The hyperfine ground state of an organic triplet with 7 nuclei

A spin 1, S₁, has H = Σ A S₁·I (model values, MHz) with 2 × ¹H (I = 1/2, A = 24), 4 × ¹H (I = 1/2, A = 1) and 1 × ¹⁴N (I = 1, A = −10). Bound the lowest energy E₀.

Bounds are rounded outwards (lower ones down, upper ones up), term by term in the sums for δ. Errors come from the printed bounds.

E₀ is at least the sum of the minima of H's parts, and for spins a ≤ b a dot product lies between −a(b+1) and ab. Nucleus by nucleus, E₀ ≥ −2×24×(1/2)×(1 + 1) − 4×1×(1/2)×(1 + 1) − 10×1×1 = −62.

Call the groups' total spins S₂ to S₄. A star of bonds has no sign problem, so by Perron–Frobenius the ground state has each at its largest size, K = 2×1/2 = 1 for S₂, 4×1/2 = 2 for S₃ and 1 for S₄. Lieb–Mattis gives its total spin, S = |1 + 2 − 1 − 1| = 1. The collinear state gives E₀ ≤ −1×(24×1 + 1×2 + 10×1) = −36, and group by group E₀ ≥ −24×1×(1 + 1) − 1×1×(2 + 1) − 10×1×1 = −61.

Slice the couplings into nested layers, each with one coupling to a sum of spins S(…):
  23 S₁·S₂ ≥ −23×1×(1 + 1) = −46
  S₁·S(2,3) ≥ −1×1×(3 + 1) = −4
  −10 S₁·S₄ ≥ −10×1×1 = −10
So E₀ ≥ −60.

The negative couplings give at least −10, and the positive ones can be treated better. Split S₁ into 2 spins 1/2, and minimize each alone. For spin 1/2 and A > 0 the ground state has every group up and the central spin down, mixed with single flip-flops. Its energy is −ΣAK/2 − δ, where the secular equation reads δ = Σ A²K/(2ΣAK + 2δ − A). Here 2ΣAK = 52 and A²K = 24²×1 = 576, 1²×2 = 2. The right side falls with δ, so upper and lower bounds alternate, starting from half the largest A:
  δ ≤ 12 gives δ ≥ 576/52 + 2/75 ≥ 11.07 + 0.02 = 11.09
  δ ≥ 11.09 gives δ ≤ 576/50.18 + 2/73.18 ≤ 11.48 + 0.03 = 11.51
  δ ≤ 11.51 gives δ ≥ 576/51.02 + 2/74.02 ≥ 11.289 + 0.027 = 11.316
  δ ≥ 11.316 gives δ ≤ 576/50.632 + 2/73.632 ≤ 11.377 + 0.028 = 11.405
So E₀ ≥ −10 − 2×(52/4 + 11.405) = −58.81.

From above, couple spins of sizes a and b to c (a ⊗ b → c), step by step. In a coupled state Sᵢ acts as gᵢS(X) (projection theorem), with g = 1 at first. Joining X to Y adds the energy G times the product S(X)·S(Y), where G = Σ A gᵢgⱼ over the bonds between them:
  Align S(1,4) to 2: g = 1/2, inner bonds −10×1 = −10.
  S(1,4) with S₂, 2 ⊗ 1 → 1: product (2 − 6 − 2)/2 = −3, G = 24×(1/2) = 12, energy −36; g scales by (6 − 3)/2 = 3/2 and −1/2.
  S(1,2,4) with S₃, 1 ⊗ 2 → 1: product (2 − 2 − 6)/2 = −3, G = 1×(3/4) = 0.75, energy −2.25.
So E₀ ≤ −10 − 36 − 2.25 = −48.25, with S = 1.

Diagonalizing 23 states certifies −53.376 ≤ E₀ ≤ −53.375 MHz. Measured from the upper end, and relative to the 17.375 that it gains below the collinear state, the errors are 50% for nuclei, 44% for groups, 38% for layers, 31% for δ and 29% for the coupled state. At total Sᶻ = 1, ⟨Sᶻ⟩ ≈ −0.250 for S₁, 0.227 for S₂, 1.499 for S₃ and −0.475 for S₄, which add up to it apart from rounding.